Rydberg blockade on a 15-site fragment of the simple cubic lattice, at detuning Δ = 3

Among 15 atoms, the blockaded pairs are 1–2, 1–3, 1–5, 2–4, 2–6, 3–4, 3–8, 4–9, 5–6, 5–8, 6–9, 7–8, 7–10, 7–12, 8–9, 8–11, 8–13, 10–11, 10–14, 11–15, 12–13, 12–14, 13–15, 14–15. No such pair may be doubly excited. In units of half the Rabi frequency, H = −Σ σˣᵢ − Δk on the allowed configurations, where k counts excited atoms and Δ = 3. Bound the lowest energy E₀.

Bounds, including those on Hψ/ψ, ⟨k⟩ and the cliques' levels, are rounded outwards (lower ones down, upper ones up) unless marked ≈. Widths come from the printed bounds.

Keeping the blockade only inside the cliques {1,3}, {2,4}, {5,6}, {7}, {8,9}, {10,14}, {11,15}, {12,13} enlarges the space, which can only lower the energy. Each clique is then a superatom whose drive grows as √size, with lowest level −(3 + √(9 + 4×2))/2 > −3.562 and −(3 + √(9 + 4×1))/2 > −3.303, so E₀ ≥ −7×3.562 − 3.303 = −28.237.

Off-diagonal elements are ≤ 0, so E₀ ≥ min Hψ/ψ for any ψ > 0 (Barta). The N(k) configurations with k excitations leave at most F(k) atoms free to be excited. Take ψ = 1.88ᵏ. Then Hψ/ψ (last column) is lowest for an excited set that leaves the most free:
k | N | such a set | its free atoms | F | −k/1.88 − 3k − 1.88F ≥
0 | 1 | {} | {1…15} | 15 | −28.2
1 | 15 | {1} | {4,6…15} | 11 | −24.22
2 | 81 | {1,4} | {6,7,8,10…15} | 9 | −23.99
3 | 200 | {1,4,6} | {7,8,10…15} | 8 | −25.64
4 | 242 | {2,3,5,9} | {7,10…15} | 7 | −27.29
5 | 151 | {2,3,5,7,9} | {11,13,14,15} | 4 | −25.18
6 | 55 | {2,3,5,7,9,11} | {13,14} | 2 | −24.96
7 | 11 | {2,3,5,7,9,11,13} | {14} | 1 | −26.61
8 | 1 | {2,3,5,7,9,11,13,14} | {} | 0 | −28.26
So this ψ gives E₀ ≥ −28.26. From above, ψ = 4.5ᵏ weights the rows by N×20.25ᵏ, mostly k = 5 (1.1%), k = 6 (7.9%), k = 7 (32.0%) and k = 8 (58.9%). The unrounded weights give ⟨k⟩ ≥ 7.486, so E₀ ≤ −(3 + 2/4.5)⟨k⟩ ≤ −25.78.

Now let ψ be any function of k. Barta gives E₀ ≥ −26.55 if every ratio r(k) = ψ(k+1)/ψ(k) has F(k)r(k) ≤ 26.55 − 3k − k/r(k−1). Rounding each down:
  r(0) = 26.55/15 → 1.77
  r(1) = (26.55 − 3 − 1/1.77)/11 → 2.089
  r(2) = (26.55 − 6 − 2/2.089)/9 → 2.176
  r(3) = (26.55 − 9 − 3/2.176)/8 → 2.021
  r(4) = (26.55 − 12 − 4/2.021)/7 → 1.795
  r(5) = (26.55 − 15 − 5/1.795)/4 → 2.191
  r(6) = (26.55 − 18 − 6/2.191)/2 → 2.905
  r(7) = (26.55 − 21 − 7/2.905)/1 → 3.14
and finally 26.55 − 24 − 8/3.14 ≈ 0.0022 ≥ 0. This is a tridiagonal eigenproblem with squared off-diagonals (k+1)F(k) = 15, 22, 27, 32, 35, 24, 14, 8. Rayleigh's upper bound replaces F(k) by its mean (k+1)N(k+1)/N(k), giving 15, 2²×81/15 ≈ 21.6, 3²×200/81 ≈ 22.2, 4²×242/200 ≈ 19.4, 5²×151/242 ≈ 15.6, 6²×55/151 ≈ 13.1, 7²×11/55 ≈ 9.80, 8²×1/11 ≈ 5.82.

Or each excited atom brings its own factor:
atoms | neighbours | factor | true occupation ≈
1, 4, 6, 10, 12, 15 | 1: {2,3,5} | 1.11 | <0.0001
2, 14 | 2: {1,4,6} | 2.44 | 0.92
3, 5, 7, 9, 11, 13 | 3: {1,4,8} | 2.44 | 0.92
8 | 8: {3,5,7,9,11,13} | 1.11 | <0.0001
Of the 757 configurations, none is worse than the first of these three:
  {1,4,6,8,10,12,15} excited, none free: −21 − 7/1.11 ≥ −27.307
  none excited, all free: −7×1.11 − 8×2.44 ≥ −27.290
  {2,3,5,7,9,11,13,14} excited, none free: −24 − 8/2.44 ≥ −27.279
So E₀ ≥ −27.307, against −28.26 with one factor.

Barta's and Rayleigh's bounds, each optimized separately, with parameters counted after symmetry and widths relative to the 2.422733 that driving provably gains below −24:
  ψ(k), from the two tridiagonal eigenvalues (8 parameters): [−26.5486, −25.7860], 31%
  a factor per excited atom (4 parameters): [−27.2843, −26.4227], 36%
  × a function of k (11 parameters): [−26.4624, −26.4227], 1.6%
  × a factor per free atom (15 parameters, 0.1 s): [−26.4239, −26.4227], 0.050%
  × second-neighbour pair factors (20 parameters): [−26.422806, −26.422733], 0.0030%
  eigenvector (all 757 configurations): [−26.422734, −26.422733]

With 20 parameters, the ψ found by minimizing ⟨H⟩ has min Hψ/ψ ≈ −29.13, while Barta's best ψ has ⟨H⟩ ≈ −26.422727.

Eigenvectors also give E₀ ≥ −24.6024 at Δ = 2.75 and −28.2647 at 3.25. By concavity in Δ, the ground state's ⟨k⟩ lies between 4(26.422733 − 24.6024) = 7.281332 and 4(28.2647 − 26.422733) = 7.367868. So a measurement finds the one maximum independent set with probability ≥ ⟨k⟩ − 7 ≥ 0.281332 (numerically 0.50).